Confining the equilibrium size of ¹A₁′ in two electrons on charges 1/2, 1, 1 and 1 (centred triangle)

Two electrons move in the continuum around fixed point charges: X(2), X(3) and X(4) form an equilateral triangle, at a distance R from X(1) at its centre. In atomic units Ĥ = h₁ + h₂ + 1/r₁₂ + C/R, with h = −∇²/2 − (1/2)/r_X(1) − 1/r_X(2) − 1/r_X(3) − 1/r_X(4). Here C/R is the centres' exact repulsion, so C is 3·(1/2)/1 + 3·1/1.732 ≈ 3.232. The point group is D3h, with X(1) at (0, 0, 0)R, X(2) at (1.00, 0, 0)R, X(3) at (−0.50, 0.87, 0)R and X(4) at (−0.50, −0.87, 0)R. E(R) is the lowest level in ¹A₁′ (totally symmetric). Where is its minimum, with the shape held fixed?

Bounds are rounded outwards (lower ones down, upper ones up), C is rounded down in the bound for small R, and each chord's constant term comes from its rounded slope. Gaps and percentages come from the printed numbers, and the gaps are rounded up.

At each size, h is replaced by certified lower bounds on its levels, and 1/r₁₂ by the smaller (Q r₁₂ Q)⁻¹ on a set Q of orbital pairs. That is Bazley's lower bound on E, and it also gives a ρ below the next level. A normalized ψ of K correlated Gaussians gives the upper bound λ, with residual r = (Ĥ − λ)ψ. For a shift c that makes Ĥ + c positive, (Ĥ − E)(Ĥ − ρ)/(Ĥ + c) ≥ 0. This weighted form of Temple's inequality puts E within the gap μ(ρ + c)/(ρ − λ) of λ, for a certified μ ≥ ⟨r|(Ĥ + c)⁻¹|r⟩, rounded up far enough to cover the rounding of λ. An uncertified scan with a small basis locates the well and guides the choice of sizes. At R = 1.6, where ρ = −0.337 and c = 3.08:

K | λ | weighted gap
8 | −1.0322 | 0.00719·2.743/0.6952 ≤ 0.0284
16 | −1.03476 | 0.00133·2.743/0.69776 ≤ 0.00523
32 | −1.035233 | 0.000166·2.743/0.698233 ≤ 0.000653
64 | −1.0352897 | 1.75×10⁻⁵·2.743/0.6982897 ≤ 0.0000688
128 | −1.03529509 | 1.65×10⁻⁶·2.743/0.69829509 ≤ 0.00000649
256 | −1.035295582 | 2.29×10⁻⁷·2.743/0.698295582 ≤ 0.000000900

The well's lowest upper bound is U = −1.035295582, at R = 1.6. Other sizes, each with its own c, can do with fewer Gaussians where they lie well above that:

R | Bazley | ρ | K | λ | weighted gap | best lower bound L | seconds
0.5 | 0.4150 | 2.226 | 8 | 0.4717 | 0.00833·6.762/1.7543 ≤ 0.0322 | 0.4395 | 7.7
1.05 | −0.9491 | 0.166 | 16 | −0.92248 | 0.00108·3.788/1.08848 ≤ 0.00376 | −0.92624 | 8.6
1.44 | −1.0471 | −0.266 | 32 | −1.029931 | 0.000159·2.99/0.763931 ≤ 0.000623 | −1.030554 | 11
1.555 | −1.0498 | −0.314 | 128 | −1.03495968 | 1.54×10⁻⁶·2.908/0.72095968 ≤ 0.00000622 | −1.03496590 | 57
1.587 | −1.0496 | −0.331 | 256 | −1.035276428 | 2.05×10⁻⁷·2.733/0.704276428 ≤ 0.000000796 | −1.035277224 | 190
1.594 | −1.0494 | −0.334 | 256 | −1.035294233 | 2.21×10⁻⁷·2.739/0.701294233 ≤ 0.000000864 | −1.035295097 | 170
1.6 | −1.0493 | −0.337 | 256 | −1.035295582 | 2.29×10⁻⁷·2.743/0.698295582 ≤ 0.000000900 | −1.035296482 | 180
1.6015 | −1.0492 | −0.338 | 256 | −1.035293940 | 2.45×10⁻⁷·2.744/0.697293940 ≤ 0.000000965 | −1.035294905 | 200
1.609 | −1.0492 | −0.342 | 256 | −1.035274147 | 2.16×10⁻⁷·2.75/0.693274147 ≤ 0.000000857 | −1.035275004 | 200
1.64 | −1.0484 | −0.357 | 128 | −1.03499565 | 1.54×10⁻⁶·2.773/0.67799565 ≤ 0.00000630 | −1.03500195 | 53
1.76 | −1.0433 | −0.396 | 64 | −1.0314369 | 1.71×10⁻⁵·2.668/0.6354369 ≤ 0.0000718 | −1.0315087 | 16
2.2 | −1.0096 | −0.478 | 32 | −1.001337 | 0.000203·2.533/0.523337 ≤ 0.000983 | −1.002320 | 9.1
3.5 | −0.9249 | −0.658 | 8 | −0.9193 | 0.00593·2.679/0.2613 ≤ 0.0608 | −0.9249 | 6.9
4.15 | −0.9116 | −0.683 | 8 | −0.9080 | 0.00403·2.759/0.2250 ≤ 0.0495 | −0.9116 | 7.3
4.5 | −0.9119 | −0.690 | 32 | −0.90903 | 8.32×10⁻⁵·2.812/0.21903 ≤ 0.00107 | −0.91010 | 20
4.8 | −0.9133 | −0.694 | 8 | −0.9084 | 0.00290·2.853/0.2144 ≤ 0.0386 | −0.9133 | 17
6.3 | −0.9254 | −0.695 | 8 | −0.9228 | 0.000986·2.992/0.2278 ≤ 0.0130 | −0.9254 | 16

Scaling lengths by R turns R²Ĥ into a kinetic energy plus R times a fixed potential, so R²E is concave and lies above its chords. Between sizes a and b, R²(E − U) is therefore at least its own chord less |U|(R − a)(b − R). Give each size with L > U the reach w = R√((L − U)/|U|), rounded down. By Cauchy–Schwarz, E stays above U between two sizes whose reaches add up to more than the step between them:

R | L − U | w | w + next w, against the step
0.5 | 1.474795582 | 0.596 | 0.936 > 0.55
1.05 | 0.109055582 | 0.34 | 0.4374 > 0.39
1.44 | 0.004741582 | 0.0974 | 0.1251 > 0.115
1.555 | 0.000329682 | 0.0277 | 0.03438 > 0.032
1.587 | 0.000018358 | 0.00668 | 0.00777 > 0.007
1.594 | 0.000000485 | 0.00109 | —
1.6 | −0.000000900 | no reach | —
1.6015 | 0.000000677 | 0.00129 | 0.00846 > 0.0075
1.609 | 0.000020578 | 0.00717 | 0.03477 > 0.031
1.64 | 0.000293632 | 0.0276 | 0.1336 > 0.12
1.76 | 0.003786882 | 0.106 | 0.498 > 0.44
2.2 | 0.032975582 | 0.392 | 1.532 > 1.3
3.5 | 0.110395582 | 1.14 | 2.57 > 0.65
4.15 | 0.123695582 | 1.43 | 2.99 > 0.35
4.5 | 0.125195582 | 1.56 | 3.2 > 0.3
4.8 | 0.121995582 | 1.64 | 3.69 > 1.5
6.3 | 0.109895582 | 2.05 | —

For small R, uniting the centres and dropping the electrons' repulsion (1s², charge 7/2) gives E ≥ −12.25 + 3.232/R, which is at least 3.91 up to R = 0.2. Its reach there is 0.437, and 1.033 > 0.3 joins it to R = 0.5. Over R ≤ 6.3, then, E is lowest between R = 1.594 and 1.6015 (±0.23%), which proves a local minimum. The chords there, rounded down to R²E ≥ 2.641358564 − 3.307323474R and 2.648529367 − 3.311805226R, keep E above −1.03529948 and −1.03529649, so that minimum is in [−1.03529948, −1.035295582]. E is at least −0.91010 at R = 4.5 and down to −0.9228 or less at 6.3, so a barrier separates the well from the latter size. Scaling a trial function of kinetic energy T from its own size a gives E(R) ≤ T(a/R)² + (λ − T)(a/R). That is weakest between R = 4.8 and 6.3, where T = 0.9361 and 0.9885, and keeps E below −0.895 all the way. So the barrier is between 0.125195582 and 0.14029948 high. The minimum is between 0.035295582 and 0.03529948 below separated centres with one 1s electron on a charge 1 and one 1s electron on another charge 1 (−1/2 − 1/2 = −1), a depth known to ±0.0055%. Other ways of breaking up, or of changing shape, may lie lower. Bazley's bounds alone first exceed U at R = 1.05 and 2.2, going outwards.